Frustrated array of π junctions on the triangular tube: moment bootstrap

On the infinite triangular tube (three legs, joined by a triangle of rungs at every step), each site has a phase θ and an integer charge n = −i∂/∂θ. A site has 2 leg bonds and 2 rung bonds. With θ_ij = θ_i − θ_j,
H = ½ Σ n_i² + (3/2) Σ_leg cos θ_ij + (3/8) Σ_rung cos θ_ij.
Bound the ground-state energy per site, e.

Bounds and proved ranges are rounded outwards (lower ends down, upper ends up). Gaps come from the rounded bounds.

A first lower bound is an uncertainty relation. Let C + iS = −(3/2) Σ_leg exp i(θ − θ_j) − (3/8) Σ_rung exp i(θ − θ_j) around a site, so that C² + S² ≤ 225/16. For A = n − i(1/3)S, A†A ≥ 0 reads n² ≥ (1/3)C − (1/9)S². A site's energy is at least ½n² − ½C ≥ (1/18)C² − (1/3)C − 25/32, so e ≥ −41/32.

Trial states give the upper bounds −0.8345 from a mean-field product with |⟨exp iθ⟩| = 0.85; −0.8711 from a product of clusters of 4 sites; −0.8072, −0.8436, −0.8765 and −0.8838 from matrix-product states of bond dimension 2, 4, 8 and 12.

The bootstrap works with the moments of a large periodic lattice's ground state, which stays a ground state when averaged over the space group, complex conjugation, the global phase and (θ, n) → (−θ, −n). Let 1 be a neighbour of site 0 across a leg bond and 2 be a neighbour across a rung bond, with a prime for another such neighbour, and average over the choices. Products are Weyl-ordered. Then
e = ½⟨n²⟩ + (3/2)⟨cos(θ₀ − θ₁)⟩ + (3/8)⟨cos(θ₀ − θ₂)⟩.
Minimizing this under constraints that the ground state obeys gives a lower bound. For any operators O, the matrix ⟨O†O′⟩ is positive (positivity), and ⟨[H, O]⟩ = 0 (stationarity). As no O can lower the energy, the matrix G(O, O′) = ½⟨O†[H, O′] + O′†[H, O]⟩ is positive too (stability). For example,
⟨[H, n₀ exp i(θ₀ − θ₁)]⟩ = 3/4 + ¾⟨cos(θ₁ − θ₁′)⟩ + (3/8)⟨cos(θ₁ − θ₂)⟩ − ⟨n₀n₁ cos(θ₀ − θ₁)⟩ + ⟨n₀² cos(θ₀ − θ₁)⟩ − ¾⟨cos(2θ₀ − 2θ₁)⟩ − ¾⟨cos(2θ₀ − θ₁ − θ₁′)⟩ − (3/8)⟨cos(2θ₀ − θ₁ − θ₂)⟩ = 0
⟨[H, n₀ exp i(θ₀ − θ₂)]⟩ = 3/16 + (3/2)⟨cos(θ₁ − θ₂)⟩ + (3/16)⟨cos(θ₂ − θ₂′)⟩ − ⟨n₀n₂ cos(θ₀ − θ₂)⟩ + ⟨n₀² cos(θ₀ − θ₂)⟩ − (3/16)⟨cos(2θ₀ − 2θ₂)⟩ − (3/2)⟨cos(2θ₀ − θ₁ − θ₂)⟩ − (3/16)⟨cos(2θ₀ − θ₂ − θ₂′)⟩ = 0
G(n, n) = −(3/2)⟨cos(θ₀ − θ₁)⟩ − (3/8)⟨cos(θ₀ − θ₂)⟩
G(exp(iθ), exp(iθ)) = 1/2
G(n exp(iθ), n exp(iθ)) = 1/8 + (3/2)⟨n²⟩ − (3/2)⟨cos(θ₀ − θ₁)⟩ − (3/8)⟨cos(θ₀ − θ₂)⟩
G(exp(iθ), n exp(iθ)) = 1/4 + ⟨n²⟩

The first rung is positivity for the operators 1, n₀, and n_j and exp ±iθ_0j for the 4 neighbours j of site 0. Later rungs add stationarity and stability, which grow with the moments in use, and these groups of operators (not counting any that the first rung has):
phases (29 operators): exp iθ within five steps
far (58 operators): n and exp iθ_ij on bonds with an end within two steps
two-step (24 operators): exp iθ_ik for two-step paths ijk that contain site 0
doubles (44 operators): exp 2iθ_ij on bonds at site 0, and exp ±i(θ_ji + θ_jk) for paths ijk that contain site 0
kicks (26 operators): exp iθ_i times 1, n_i, n_j or exp iθ_ij on the same bonds
currents (16 operators): n_i exp ±iθ_ij there
Each dual certificate is checked in interval arithmetic. Its residual is controlled by a priori bounds from ⟨n²⟩ ≤ 3.8, which holds because e is at most the energy of n = 0.

Each row keeps the earlier constraints. Where there was a choice, the first column shows the gap that each candidate would leave, and the best was taken. Gaps to −0.8838 are relative to the best trial state's gain over the state n = 0, which is 0.8838.
gap if added | added | moments | largest matrix | e ≥ | gap | seconds (other candidates excluded)
– | first rung | 14 | 14 | −1.0435 | 18% | 0.02
phases 18%, far 15%, two-step 14%, doubles 9.8%, kicks 11%, currents 11%, stationarity 18%, stability 18% | doubles | 131 | 58 | −0.9706 | 9.8% | 0.06
phases 9.8%, far 6.1%, two-step 7.5%, kicks 9.5%, currents 7.4%, stationarity 9.8%, stability 9.8% | far | 281 | 116 | −0.9378 | 6.1% | 0.4
phases 6.1%, two-step 5.2%, kicks 6.1%, currents 4.1%, stationarity 6.1%, stability 6.1% | currents | 328 | 132 | −0.9200 | 4.1% | 0.6
phases 4.1%, two-step 3.9%, kicks 4.1%, stationarity 4.0%, stability 3.7% | stability | 580 | 132 | −0.9163 | 3.7% | 1
phases 3.7%, two-step 3.5%, kicks 3.7%, stationarity 3.4% | stationarity | 580 | 132 | −0.9140 | 3.4% | 1
phases 3.4%, two-step 3.3%, kicks 3.4% | two-step | 690 | 154 | −0.9126 | 3.3% | 2
phases 3.3%, kicks 3.3% | phases | 702 | 154 | −0.9126 | 3.3% | 2
– | kicks | 865 | 154 | −0.9126 | 3.3% | 3
The last rung has 93 stationarity equations. Its gap is 4.6% without far, 4.3% without currents, 4.0% without doubles, 3.8% without stability, 3.5% without stationarity, 3.4% without two-step and still 3.3% without phases or without kicks.

Some optimal moments of the first and last rungs follow. They are uncertified, and quantities at an optimum use their unrounded values. Extremizing a moment on the last rung, with the energy held below the best trial state's, proves a range for it. A dash marks a first-rung moment that isn't in e.
moment | first rung | last rung | proved range
⟨n²⟩ | 0.52 | 0.71 | 0.63 to 0.81
⟨cos(θ₀ − θ₁)⟩ | −0.771 | −0.757 | −0.769 to −0.715
⟨cos(θ₀ − θ₂)⟩ | −0.40 | −0.35 | −0.38 to −0.26
⟨n₀n₁⟩ | – | −0.22 | −0.26 to −0.14
⟨cos(2θ₀ − 2θ₁)⟩ | – | 0.331 | 0.285 to 0.352
At the last optimum, G(exp(iθ), n exp(iθ))² ≤ G(exp(iθ), exp(iθ)) G(n exp(iθ), n exp(iθ)) reads 0.959² ≤ 0.500 × 2.46. In all, −0.9126 ≤ e ≤ −0.8838. Fitted to the last rung's moments, the operator A ≈ n₀ + 0.83i Σ_leg sin θ_0j + 0.32i Σ_rung sin θ_0j + 0.12i Σ_leg sin 2θ_0j + 0.059i Σ_rung sin 2θ_0j has ⟨A†A⟩ = 0.032 before rounding, against 0.71 for its first term alone, so its square is a nearly tight constraint.

With doubles, far, currents, stability and stationarity added, at other Josephson couplings:
factor | e ≥ | trial state's e | ⟨n²⟩
1/4 | −0.095 | −0.071 | 0.09 to 0.33
1/2 | −0.326 | −0.294 | 0.30 to 0.57
2 | −2.248 | −2.205 | 0.99 to 1.21
4 | −5.125 | −5.075 | 1.51 to 1.72